A massless particle in a sum of two powers in one dimension: local-energy bounds for a nonlocal operator

In the continuum in one dimension (ħ = c = 1), H = |p| + V(r), where |p| = √(−∇²), r = |x| and V = r + 0.2√r. Bound the lowest level E for even parity and odd parity. Gaps are relative to the kinetic energy.

Bounds are rounded outwards (lower ones down, upper ones up). Gaps come from the printed numbers.

Dividing out x turns the odd sector into the radial problem in D = 3 dimensions, and the even one has D = 1. The kernel of |p| is negative off the diagonal, so Barta's inequality survives: E ≥ inf L, with L = V + (|p|ψ)/ψ, for any positive ψ. Take ψ = z^h Q(z), with z = a²/(a² + r²), h = (D + 1)/2 and a polynomial Q. Since z^h is the Poisson kernel, |p| acts on it by a derivative in a, and further derivatives give |p|z^(h+j) = z^h Tⱼ(z)/a, with T₀ = 2hz − 1 and Tⱼ₊₁ = Tⱼ + [Tⱼ/2 − (1 − z)(hTⱼ + zTⱼ′)]/(h + j). For each number of terms, a is chosen anew and linear programs choose Q, which is rounded to integers, and interval arithmetic proves each infimum. The tables show L at a few radii, the Ritz upper bound from the same functions, and the gap between the two bounds.

For even parity, D = 1, and the recursion starts with T₀ = −1 + 2z, T₁ = −1/2 − 2z + 4z², T₂ = −3/8 − 3z/4 − 3z² + 6z³ and T₃ = −5/16 − z/2 − z² − 4z³ + 8z⁴.
- a = 1 and Q = 1 give L = V + (−1 + 2z) ≥ 1, tightest at r = 0. This ψ has ⟨|p|⟩ = 1/2 and ⟨V⟩ ≈ 0.77804.
- a = 1 and Q = 4 + z give L = V + (−9 + 12z + 8z²)/(2Q) ≥ 1.08, tightest at r ≈ 0 and 1.0.
- a = 0.6 and Q = 54 − 54z + 23z² give L = V + (−475 + 2650z − 3800z² + 1840z³)/(8Q) ≥ 1.168, tightest at r ≈ 0 and 0.28.
- a = 0.8 and Q = 10 + 127z − 421z² + 643z³ − 485z⁴ + 146z⁵ give L ≥ 1.208, tightest at r ≈ 0, 0.30 and 0.68.
- With four terms the search removed under 15% of the error, so no bound is listed.
terms | L(0.08) | L(0.25) | L(0.5) | L(1) | L(2.5) | lower | upper | gap | lower bound's time
1 | 1.124 | 1.232 | 1.241 | 1.200 | 2.092 | 1 | 1.2781 | 47% | 6 ms
2 | 1.220 | 1.299 | 1.237 | 1.089 | 1.947 | 1.08 | 1.2560 | 30% | 0.2 s
3 | 1.247 | 1.172 | 1.237 | 1.183 | 1.981 | 1.168 | 1.2561 | 15% | 0.2 s
6 | 1.287 | 1.214 | 1.221 | 1.237 | 1.447 | 1.208 | 1.2368 | 4.9% | 0.4 s
With up to eight terms Ritz reaches 1.2366, which leaves a gap of 4.9% of the kinetic energy, itself about 0.586.

For odd parity, D = 3, and the recursion starts with T₀ = −1 + 4z, T₁ = −1/4 − 2z + 6z², T₂ = −1/8 − z/2 − 3z² + 8z³ and T₃ = −5/64 − z/4 − 3z²/4 − 4z³ + 10z⁴.
- a = 1.2 and Q = 1 give L = V + (−5 + 20z)/6 ≥ 2.21, tightest at r ≈ 1.5. This ψ has ⟨|p|⟩ = 5/4 and ⟨V⟩ ≈ 1.2122.
- a = 1.2 and Q = 4 − z give L = V + (−25 + 120z − 40z²)/(8Q) ≥ 2.28, tightest at r ≈ 0 and 1.4.
- a = 1 and Q = 17 − 22z + 10z² give L = V + (−51 + 428z − 648z² + 320z³)/(4Q) ≥ 2.382, tightest at r ≈ 0.57 and 1.4.
- a = 1.2 and Q = 9 + 9z − 25z² + 14z³ give L = V + (−1475 + 4320z + 18960z² − 40960z³ + 22400z⁴)/(192Q) ≥ 2.391, tightest at r ≈ 0.64 and 1.5.
- a = 1.2 and Q = 1 + 801z − 2421z² + 3416z³ − 2430z⁴ + 706z⁵ give L ≥ 2.423, tightest at r ≈ 0.57, 1.0 and 1.7.
terms | L(0.2) | L(0.6) | L(1.2) | L(2.5) | L(6) | lower | upper | gap | lower bound's time
1 | 2.70 | 2.59 | 2.25 | 2.61 | 5.78 | 2.21 | 2.463 | 22% | 5 ms
2 | 2.51 | 2.53 | 2.31 | 2.69 | 5.84 | 2.28 | 2.458 | 15% | 0.1 s
3 | 2.543 | 2.383 | 2.392 | 2.755 | 5.882 | 2.382 | 2.4522 | 6.0% | 0.2 s
4 | 2.544 | 2.394 | 2.406 | 2.689 | 5.772 | 2.391 | 2.4369 | 3.9% | 0.3 s
6 | 2.530 | 2.424 | 2.425 | 2.500 | 4.021 | 2.423 | 2.4348 | 1.0% | 0.4 s
With up to eight terms Ritz reaches 2.4348, which leaves a gap of 1.0% of the kinetic energy, itself about 1.17.

The step from even parity to odd parity is between 1.186 and 1.227.